Handy–Bessis bounds for a symmetric top in the potential 2 cos²θ − 3 cos³θ, with M = 1 and K = 2

A symmetric top, whose axis is at an angle θ to a field, has H = J² + V with V = 2 cos²θ − 3 cos³θ. Energies are in units of the rotational constant B, and leave out the constant (A − B)K². The angular momentum is M = 1 about the field and K = 2 about the axis, and J is not truncated. Bound the lowest level of this sector, E₀.

Bounds, including derived ones, are rounded outwards (lower ones down, upper ones up). Widths and widening factors come from the printed numbers, and keep two significant digits.

Let z = cos θ, with a prime for d/dz. The lowest state has no node, so μₜ = ∫zᵗ Gψ dz, with G = (1 − z)^(1/2) (1 + z)^(3/2), are the moments of a positive measure. For a test function Gh, (H − E)Gh = GR with
  R = (z² − 1)h″ + (6z − 2)h′ + (−3z³ + 2z² + 6 − E)h.
At E = E₀, ∫GRψ dz = 0. Taking h = zᵗ gives
  −3μₜ₊₃ + 2μₜ₊₂ + [(t + 2)(t + 3) − E]μₜ − 2tμₜ₋₁ − t(t − 1)μₜ₋₂ = 0
With μ₀ = 1, in terms of E, μ₁ and μ₂,
  μ₃ = (6 − E + 2μ₂)/3
  μ₄ = (6 − 2E + 36μ₁ − 3Eμ₁ + 4μ₂)/9
  μ₅ = (−6 − 4E + 36μ₁ − 6Eμ₁ + 188μ₂ − 9Eμ₂)/27
  μ₆ = (1608 − 332E + 9E² − 90μ₁ − 12Eμ₁ + 754μ₂ − 36Eμ₂)/81

Their Hankel matrix must be positive, also when weighted by 1 − z². For instance,
  μ₂μ₄ − μ₃² = (−36 + 12E − E² − 18μ₂ + 2Eμ₂ + 36μ₁μ₂ − 3Eμ₁μ₂)/9 ≥ 0
Where that fails, some h has R > 0, which the integral above forbids at E₀. At E = 5.4,
  h = z + 7
  h′ = 1
  h″ = 0
  R = −3z⁴ − 19z³ + 14z² + 6.6z + 2.2
R is positive for −1 < z < 1. As h > 0 too, the local energy E + R/h exceeds E, and E₀ > 5.4 (Barta).
At E = 5.99,
  h = z³ − 0.4z² + 0.2z + 8.8
  h′ = 3z² − 0.8z + 0.2
  h″ = 6z − 0.8
  R = −3z⁶ + 3.2z⁵ − 1.4z⁴ − 1.99z³ + 5.996z² − 3.198z + 0.488
R is positive for −1 < z < 1, with minimum 0.0061 at z ≈ 0.326. Also h > 0, so E₀ > 5.99.
At E = 6.8,
  h = −z − 2.4
  h′ = −1
  h″ = 0
  R = 3z⁴ + 5.2z³ − 4.8z² − 5.2z + 3.92
R is positive for −1 < z < 1, with minimum 0.43 at z ≈ 0.705. Here h < 0, so the local energy E + R/h is below E, and E₀ < 6.8.
At E = 6.05,
  h = −z³ + 0.7z² − 0.52z − 8
  h′ = −3z² + 1.4z − 0.52
  h″ = −6z + 1.4
  R = 3z⁶ − 4.1z⁵ + 2.96z⁴ − 0.99z³ − 0.235z² + 0.106z + 0.04
R is positive for −1 < z < 1, with minimum 0.0093 at z ≈ 0.577. Here h < 0, so the local energy E + R/h is below E, and E₀ < 6.05.
The table has the best bounds found as more moments are used, each with an exactly checked h. Diagonalization guides the search for E. The interval's width is relative to the first excitation energy in this sector, E₁ − E₀ ≈ 6.10.

moments up to | matrix size | E₀ | width | seconds
z⁴ | 3 | [5.55, 6.6] | 0.17 | 0.02
z⁶ | 4 | [6.002, 6.048] | 0.0075 | 0.02
z⁸ | 5 | [6.0368, 6.0425] | 9.3×10⁻⁴ | 0.02
z¹⁰ | 6 | [6.040810, 6.040851] | 6.7×10⁻⁶ | 0.03
z¹² | 7 | [6.0408198, 6.04082123] | 2.3×10⁻⁷ | 0.04

With moments up to z⁶: leaving out the matrix weighted by 1 − z² widens the interval to [−39.2, 6.048], by a factor of 980.

Perturbation theory about the free top multiplies its lowest state by 1 + h₁ + h₂ + …, with
  h₁ = (11z − 15z² + 21z³)/168
  h₂ = (−547955z + 1125555z² − 1383025z³ + 2062410z⁴ − 1465884z⁵ + 926100z⁶)/162993600
Its partial sums, of the terms as rounded, compare with the best bounds on E₀ as follows.

order | energy term | sum | (sum − nearer bound)/(E₁ − E₀)
0 and 1 | 127/21 ≈ 6.047619048 | 6.047619048 | 0.0011
2 | −722/101871 ≈ −0.007087395 | 6.040531653 | −4.7×10⁻⁵
3 | ≈ 0.000329745 | 6.040861398 | 6.6×10⁻⁶
4 | ≈ −0.000044457 | 6.040816941 | −4.7×10⁻⁷
5 | ≈ 0.000004257 | 6.040821198 | inside the bounds
6 | ≈ −0.000000425 | 6.040820773 | inside the bounds

Let E* be the lowest level for M = 2. With test functions (1 + z)² h,
  R = (z² − 1)h″ + (6z − 4)h′ + (−3z³ + 2z² + 6 − E)h
  −3μₜ₊₃ + 2μₜ₊₂ + [(t + 2)(t + 3) − E]μₜ − 4tμₜ₋₁ − t(t − 1)μₜ₋₂ = 0
  μ₃ = (6 − E + 2μ₂)/3
  μ₄ = (−2E + 36μ₁ − 3Eμ₁ + 4μ₂)/9
  μ₅ = (−18 − 4E − 6Eμ₁ + 188μ₂ − 9Eμ₂)/27
At E = 5.71,
  h = z³ + 0.2z + 7.7
  h′ = 3z² + 0.2
  h″ = 6z
  R = −3z⁶ + 2z⁵ − 0.6z⁴ + 1.59z³ + 3.4z² − 4.742z + 1.433
R is positive for −1 < z < 1, with minimum 0.080 at z ≈ 0.544. Also h > 0, so E* > 5.71.
At E = 6.1,
  h = −z − 2
  h′ = −1
  h″ = 0
  R = 3z⁴ + 4z³ − 4z² − 5.9z + 4.2
R is positive for −1 < z < 1, with minimum 0.16 at z ≈ 0.753. Here h < 0, so the local energy E + R/h is below E, and E* < 6.1.
Moments up to z¹² put E* in [5.74576088, 5.74576139], and E* − E₀ in [−0.29506035, −0.29505841].